Free energy of the Ashkin–Teller model on the honeycomb lattice

The infinite honeycomb lattice has sites A and B in each cell (x,y). The bonds are A–B, A–B(−1,0), A–B(0,−1) and their translates, where a bare letter means cell 0. Each site has an arrow at 0, 1, 2 or 3 right angles. δᵢⱼ is 1 for parallel arrows, oᵢⱼ is 1 for opposite ones, and both are otherwise 0. The Boltzmann weight has a factor (5/4)^δᵢⱼ · 3^oᵢⱼ for each bond. Z sums these weights on a box of N sites with free boundaries. Bound p = lim (ln Z)/N, which is −βf per site.

Bounds are rounded outwards (lower ones down, upper ones up). Gaps and percentages come from the printed numbers, unless stated otherwise.

The best product state found is uniform. By Gibbs–Bogoliubov, p is at least any state's entropy plus its mean log weight, here ln 4 + (3/8) ln(5/4) + (3/8) ln 3, so p ≥ 1.8819.

Order the sites by y, then x, then letter, and write the weight as a product of one factor W per site, which depends on that site and on a few earlier ones, its shield. Summing over the last site turns its W into a number R(shield), and so on backwards, so each site multiplies Z by between min R and max R. Moving a positive factor from some sites in one W to their translates in another leaves p unchanged, and can make R more even. Each site is numbered 0, and its shield 1, 2, … is the first k of its list, but always includes those before the semicolon, with which it interacts.
A: B(−1,0), B(0,−1); B(1,−1), B(2,−1), B(3,−1), B(−2,0)
B: A; B(1,−1), B(−1,0), B(2,−1), B(3,−1), B(−2,0)
Shield states are listed up to rotations and reflections of all the spins together.

With nothing moved, only the sites that interact with site 0 matter.
A: W = (5/4)^(δ₀₁ + δ₀₂) · 3^(o₀₁ + o₀₂), so R(00) = 25/16 + 2 + 9 = 201/16, R(01) = 2×5/4 + 2×3 = 17/2, R(02) = 2×15/4 + 2 = 19/2.
B: W = (5/4)^δ₀₁ · 3^o₀₁, and R = 5/4 + 2 + 3 = 25/4 always.
Hence 17/2 × 25/4 ≤ e^(2p) ≤ 201/16 × 25/4, and 1.986 ≤ p ≤ 2.182.

At k = 2, move factors from 1,2 of A to 0,2 of B.
A: W = (5/4)^(δ₀₁ + δ₀₂) · 3^(o₀₁ + o₀₂) · (15/22)^δ₁₂ · (17/19)^o₁₂, so R(00) = 375/352 + 2×15/22 + 135/22 = 3015/352, R(01) = R(02) = 2×5/4 + 2×3 = 17/2.
B: W = (5/4)^δ₀₁ · 3^o₀₁ · (22/15)^δ₀₂ · (19/17)^o₀₂, so R(00) = 1.833 + 2 + 3.353 = 7.186, R(01) = 1.2500 + 1.4667 + 3.0000 + 1.1176 ≈ 6.834, R(02) = 1.397 + 2 + 4.400 = 7.797.
Hence, rounding outwards, 17/2 × 6.834 ≤ e^(2p) ≤ 3015/352 × 7.798, and 2.030 ≤ p ≤ 2.101.

At k = 3, move factors from 1,2 of A to 0,2 of B; 2,3 of A to 3,0 of B; 1,2 of B to 0,3 of A and 1,3 of B to 0,1 of A.
A: W = (5/4)^(δ₀₁ + δ₀₂) · 3^(o₀₁ + o₀₂) · (17/25)^δ₁₂ · (28/29)^δ₂₃ · (20/19)^δ₀₃ · (17/19)^o₁₂ · (8/7)^o₀₃ · (86/85)^o₀₁, so R(000) = 1.0799 + 2×0.6566 + 6.8326 ≈ 9.226, R(001) = 8.747, R(002) = 9.092, R(010) = 9.035, R(011) = 8.718, R(012) = 8.874, R(013) = 8.872, R(020) = 9.201, R(021) = 3.3553 + 0.9418 + 3.3947 + 1.0226 ≈ 8.714, R(022) = 8.880.
B: W = (5/4)^δ₀₁ · 3^o₀₁ · (25/17)^δ₀₂ · (29/28)^δ₀₃ · (19/20)^δ₁₂ · (19/17)^o₀₂ · (7/8)^o₁₂ · (85/86)^o₁₃, so R(000) = 1.809 + 2×0.950 + 3.185 = 6.894, R(001) = 6.866, R(002) = R(012) = 6.865, R(010) = 6.883, R(011) = 6.891, R(013) = 6.878, R(020) = 6.876, R(021) = 1.2224 + 0.9063 + 3.8603 + 0.8750 = 6.864, R(022) = 6.890.
Hence, rounding outwards, 8.714 × 6.863 ≤ e^(2p) ≤ 9.226 × 6.894, and 2.045 ≤ p ≤ 2.077.

Next, arbitrary moved factors are optimized for each side separately, the lower one by a local search. The upper bound is then the Markov entropy decomposition, which replaces the entropy per site by that of a site given its shield. Gaps are relative to Δ = p − 1.8820, the gain over uniformly random states, which is 0.175 at the midpoint of the best bounds.
k | shield states | p ≥ | p ≤ | gap/Δ | time
1 | 4 | 1.986 | 2.182 | 112% | 0.08 s
2 | 6 | 2.031 | 2.100 | 39% | 0.09 s
3 | 20 | 2.048 | 2.073 | 14% | 0.1 s
4 | 72 | 2.0558 | 2.0593 | 2.0% | 0.1 s
5 | 272 | 2.0562 | 2.0591 | 1.7% | 0.2 s
6 | 1,056 | 2.05713 | 2.05765 | 0.30% | 2 s

Adding B(2,−1) for A and B(2,−1) for B at k = 4 divides the gap by 7.1, while adding B(3,−1) for A and B(3,−1) for B at k = 5 removes 17% of it. The Bethe approximation, 2.0557, lies 0.82% of Δ below the best lower bound. At k = 5, the upper bound is 2.182 with nothing moved, no better with one-site factors, 2.0610 with pairs and 2.0591 with triples, as with all factors. Leaving one site that doesn't interact with site 0 out of a k = 5 shield raises the unrounded upper bound by these shares of Δ: for A, B(1,−1) 16%, B(2,−1) 1.4%, B(3,−1) under 0.001%; for B, B(1,−1) 64%, B(−1,0) 7.4%, B(2,−1) 7.4%, B(3,−1) 0.11%.

The local distribution that attains the k = 6 upper bound has, uncertified, ⟨δᵢⱼ⟩ = 0.200 and ⟨oᵢⱼ⟩ = 0.488, against 0.250 and 0.250 in the product state. With the weight 3^(oᵢⱼ) changed to w^(oᵢⱼ), w = 20/7 gives p ≤ 2.02245 and w = 63/20 gives p ≤ 2.09392. As p is convex in ln w, with slope (3/2)⟨oᵢⱼ⟩, chords to p ≥ 2.05713 prove 0.473 ≤ ⟨oᵢⱼ⟩ ≤ 0.503, averaged over bonds.